Smearing bounds for a quantum plasma of three species

Point charges Z fill space on a rigid background of charge density −3/(4πr_s³), with Coulomb forces, in Hartree units. We bound the ground-state energy per particle, ε, at r_s = 0.06, 0.3, 3 and 6.

Species | Fixed share | Z | Mass | Statistics
A | 0.7 | 1 | 1 | Fermi, one flavour
B | 0.1 | 3 | 4 | Fermi, one flavour
C | 0.2 | 4 | 5 | Fermi, two flavours

Bounds are rounded outwards (lower ones down, upper ones up) unless marked ≈, and each species' trial energy is rounded up. Gaps come from the printed numbers.

Following Lieb and Narnhofer, smear each charge over a radius R, with a share Q(y) of it within yR. By Newton's theorem that lowers the repulsion, and with the self-energies Z²α/R added the electrostatic energy is positive. Here α = (1 + ∫₀¹Q²/y² dy)/2. The background costs ZβR²/(2r_s³) more, with β = ∫₀¹y² dQ. The best R = r_s∛(Zα/β) bounds the potential energy by −cZ^(5/3)/r_s, where c = (3/2)∛(α²β).

(a) The density ∝ y³(1 + 5y³)(1 − y²) has Q = (132/113)y⁶ − (99/113)y⁸ + (440/113)y⁹ − (360/113)y¹¹, so Q²/y² = (17424/12769)y¹⁰ − (26136/12769)y¹² + (116160/12769)y¹³ + (9801/12769)y¹⁴ − (182160/12769)y¹⁵ + (193600/12769)y¹⁶ + (71280/12769)y¹⁷ − (316800/12769)y¹⁸ + (129600/12769)y²⁰. Then 2α = 1 + 1584/12769 − 26136/165997 + 58080/89383 + 3267/63845 − 11385/12769 + 193600/217073 + 3960/12769 − 316800/242611 + 43200/89383 = 2168330571/1876596085, and β = 99/113 − 396/565 + 360/113 − 3960/1469 = 4887/7345. So ∛(α/β) = 0.9540 and c ≤ 0.9084.

(b) The density ∝ (1 + 2y³)/y has Q = (5/9)y² + (4/9)y⁵, so Q²/y² = (25/81)y² + (40/81)y⁵ + (16/81)y⁸. Then 2α = 1 + 25/243 + 20/243 + 16/729 = 880/729, and β = 5/18 + 20/63 = 25/42. So ∛(α/β) = 1.005 and c ≤ 0.9012.

(c) The density ∝ y(1 + 4y²)(1 − y⁵) has Q = (99/175)y⁴ + (264/175)y⁶ − (44/175)y⁹ − (144/175)y¹¹, so Q²/y² = (9801/30625)y⁶ + (52272/30625)y⁸ + (69696/30625)y¹⁰ − (8712/30625)y¹¹ − (1056/625)y¹³ − (76032/30625)y¹⁵ + (1936/30625)y¹⁶ + (12672/30625)y¹⁸ + (20736/30625)y²⁰. Then 2α = 1 + 9801/214375 + 5808/30625 + 6336/30625 − 726/30625 − 528/4375 − 4752/30625 + 1936/520625 + 12672/581875 + 6912/214375 = 3324882/2769725, and β = 66/175 + 198/175 − 36/175 − 1584/2275 = 276/455. So ∛(α/β) = 0.9965 and c ≤ 0.9036.

The uniform ball has α = β = 3/5 and c = 9/10, the best of these. Here ⟨Z^(5/3)⟩ = 0.7 + 0.1 × 6.2403 + 0.2 × 10.079 = 3.3398, which one radius for all would raise to ∛(⟨Z²⟩²⟨Z⟩) = ∛(4.8² × 1.8) = 3.4614. Ideal Fermi seas bound the kinetic energy by (0.7 × 0.93450 + 0.1 × 0.063844 + 0.2 × 0.051075)/r_s² ≈ 0.67075/r_s². From above, fermions take the best of a Fermi sea, a polarized one and a polarized determinant of Gaussians on a bcc lattice. The species are either mixed but independent, or apart in neutral domains, and the table has each one's energy per particle.

r_s | 0.06 | 0.3 | 3 | 6
ε ≥, uniform balls of one radius | 134.39 | −2.94 | −0.964 | −0.5006
ε ≥, (a) | 135.75 | −2.67 | −0.937 | −0.4871
ε ≥, (b) | 136.15 | −2.58 | −0.929 | −0.4831
ε ≥, (c) | 136.02 | −2.61 | −0.932 | −0.4844
ε ≥, uniform balls with R ∝ ∛Z | 136.22 | −2.57 | −0.928 | −0.4824
A mixed | 252.57 (sea) | 8.98 (sea) | −0.036 (sea) | −0.0455 (crystal)
B mixed | −15.30 (sea) | −7.02 (crystal) | −0.923 (crystal) | −0.4766 (crystal)
C mixed | −54.50 (crystal) | −17.51 (crystal) | −2.125 (crystal) | −1.0877 (crystal)
ε ≤, mixed | 164.37 | 2.09 | −0.542 | −0.2970
A apart | 477.61 (sea) | 17.57 (sea) | 0.003 (sea) | −0.0474 (sea)
B apart | −1.47 (sea) | −10.77 (crystal) | −1.612 (crystal) | −0.8431 (crystal)
C apart | −59.03 (crystal) | −21.92 (crystal) | −2.751 (crystal) | −1.4137 (crystal)
ε ≤, apart | 322.38 | 6.84 | −0.709 | −0.4002
best gap/(0.9⟨Z^(5/3)⟩/r_s) | 56% | 47% | 22% | 16%

With each species in its own neutral domain, the kinetic bound becomes 1.2664/r_s², so ε ≥ 301.68 and 4.05 at r_s = 0.06 and 0.3. That exceeds the upper bound, so there they don't separate in that way.